Critical couplings of the finite-range well 1 − r³, from Birman–Schwinger traces

In the continuum in three dimensions, H = −∇² − g v(r) (ħ = 1, mass ½), with v(r) = 1 − r³ for r < 1 and v = 0 beyond. Bound states with ℓ = 0 appear at couplings g₁ < g₂ < …. Bound the first two from the sums Tₙ = Σⱼ gⱼ⁻ⁿ, then repeat for ℓ = 1 and for ℓ = 2.

Bounds are rounded outwards (lower ones down, upper ones up). Percentages come from the printed numbers.

At zero energy the radial function is f, with f″ + 2f′/r = −g v f and f(0) = 1. It joins 1/r at r = 1 when the Jost function D(g) = f(1) + f′(1) vanishes. In f = Σ(−g)ⁿfₙ, with f₀ = 1, the step from v fₙ to fₙ₊₁ turns r^p into r^(p+2)/((p + 2)(p + 3)). With D = Σ(−g)ⁿdₙ, so that dₙ₊₁ = ∫₀¹ r v fₙ dr:

v f₀ = 1 − r³
f₁ = r²/6 − r⁵/30
d₁ = 1/2 − 1/5 = 3/10 = 0.3
v f₁ = r²/6 − r⁵/5 + r⁸/30
f₂ = r⁴/120 − r⁷/280 + r¹⁰/3300
d₂ = 1/24 − 1/35 + 1/300 = 23/1400 ≈ 0.01642857
v f₂ = r⁴/120 − r⁷/84 + 179r¹⁰/46200 − r¹³/3300
f₃ = r⁶/5040 − r⁹/7560 + 179r¹²/7207200 − r¹⁵/792000
d₃ = 1/720 − 1/756 + 179/554400 − 1/49500 = 3067/8316000 ≈ 0.0003688071
d₄ ≈ 4.489202×10⁻⁶, d₅ ≈ 3.424828×10⁻⁸

Decimals are shown rounded, and later steps use unrounded values. D is the determinant Π(1 − g/gⱼ) of a positive kernel, so T₁ = d₁, T₂ = d₁T₁ − 2d₂, and so on by Newton's identities:

T₂ = 9/100 − 23/700 = 2/35 ≈ 0.05714286
T₃ = 3/175 − 69/14000 + 3067/2772000 = 211/15840 ≈ 0.01332071
T₄ = 211/52800 − 23/24500 + 3067/27720000 − 770039/42882840000 = 85769/27227200 ≈ 0.003150122
T₅ ≈ 0.0007460956

Positivity means Tₙ^(−1/n) < g₁ < Tₙ₋₁/Tₙ. By Bonferroni's inequalities, the first zero of D cut off at order n is a lower bound for odd n and an upper one for even n. A validated node count gives 4.22127434 < g₁ < 4.22127435, and brackets give each printed bound's relative error, from the middle of that interval.

n | Tₙ^(−1/n) | Tₙ₋₁/Tₙ | zero at order n
1 | 3.33 (21%) | none | 3.33 (21%)
2 | 4.183 (0.91%) | 5.25 (24%) | 4.39 (4.0%)
3 | 4.2184 (0.068%) | 4.290 (1.6%) | 4.2136 (0.18%)
4 | 4.22102 (0.0060%) | 4.2287 (0.18%) | 4.22153 (0.0061%)
5 | 4.221250 (0.00058%) | 4.22215 (0.021%) | 4.2212687 (0.00013%)

Four traces also define a 2×2 Ritz problem, (T₁ − gT₂)(T₃ − gT₄) = (T₂ − gT₃)², or g² − 71.65729g + 284.8724 = 0. Its roots G₁ ≈ 4.22454 and G₂ ≈ 67.433 give g₁ ≤ 4.2246, 2.2 times closer than T₃/T₄, and g₂ ≤ 67.5. Taking G₂⁻⁴ ≈ 4.84×10⁻⁸ out of T₄ raises that trace's bound from 4.221027 to g₁ ≥ 4.221043, which removes 6.5% of its error. Taking G₁⁻² ≈ 0.056033 out of T₂ gives g₂ ≥ 30.0, which is 13% below the node count's g₂ ≈ 34.300.

For ℓ = 1, the divisor is (p + 2)(p + 5) and D = f(1) + f′(1)/3:
v f₀ = 1 − r³
f₁ = r²/10 − r⁵/40
d₁ = 1/6 − 1/15 = 1/10 = 0.1
v f₁ = r²/10 − r⁵/8 + r⁸/40
f₂ = r⁴/280 − r⁷/560 + r¹⁰/5200
d₂ = 1/120 − 1/168 + 1/1200 = 9/2800 ≈ 0.003214286
v f₂ = r⁴/280 − 3r⁷/560 + 9r¹⁰/4550 − r¹³/5200
f₃ = r⁶/15120 − r⁹/20160 + r¹²/91000 − r¹⁵/1404000
d₃ = 1/5040 − 1/5040 + 1/18200 − 1/234000 = 83/1638000 ≈ 0.00005067155
d₄ ≈ 4.735422×10⁻⁷
T₂ = 1/100 − 9/1400 = 1/280 ≈ 0.003571429
T₃ = 1/2800 − 9/28000 + 83/546000 = 41/218400 ≈ 0.0001877289
T₄ = 41/2184000 − 9/784000 + 83/16380000 − 121841/64324260000 ≈ 0.00001046629
Then g² − 175.9895g + 2815.411 = 0, so 17.582 ≤ g₁ ≤ 17.80 and, from T₂, 49.1 ≤ g₂ ≤ 158.2.

For ℓ = 2, the divisor is (p + 2)(p + 7) and D = f(1) + f′(1)/5:
v f₀ = 1 − r³
f₁ = r²/14 − r⁵/50
d₁ = 1/10 − 1/25 = 3/50 = 0.06
v f₁ = r²/14 − 16r⁵/175 + r⁸/50
f₂ = r⁴/504 − 4r⁷/3675 + r¹⁰/7500
d₂ = 1/280 − 16/6125 + 1/2500 = 333/245000 ≈ 0.001359184
v f₂ = r⁴/504 − 271r⁷/88200 + 449r¹⁰/367500 − r¹³/7500
f₃ = r⁶/33264 − 271r⁹/11113200 + 449r¹²/74970000 − r¹⁵/2250000
d₃ = 1/15120 − 271/3969000 + 449/22050000 − 1/562500 = 4079/248062500 ≈ 0.00001644344
d₄ ≈ 1.242778×10⁻⁷
T₂ = 9/2500 − 333/122500 = 27/30625 ≈ 0.0008816327
T₃ = 81/1531250 − 999/12250000 + 4079/82687500 = 977/47250000 ≈ 0.00002067725
T₄ ≈ 1.2406349×10⁻⁶ − 1.1983007×10⁻⁶ + 9.866062×10⁻⁷ − 4.971114×10⁻⁷ ≈ 5.318290×10⁻⁷
Then g² − 331.0008g + 11211.41 = 0, so 37.03 ≤ g₁ ≤ 38.4 and, from T₂, 70.7 ≤ g₂ ≤ 293.

In these two cases node counts give g₁ ≈ 17.611 and 37.253, and g₂ ≈ 62.402 and 96.453, so g₂/g₁ goes from 8.13 to 3.54 and 2.59. Bargmann's 1/T₁ now falls short of g₁ by 43% and 55%, and T₂^(−1/2) by 5.0% and 9.6%. These intervals don't order the second ℓ = 0 level and the first ℓ = 2 level, which the node count puts at g ≈ 34.300 and 37.253.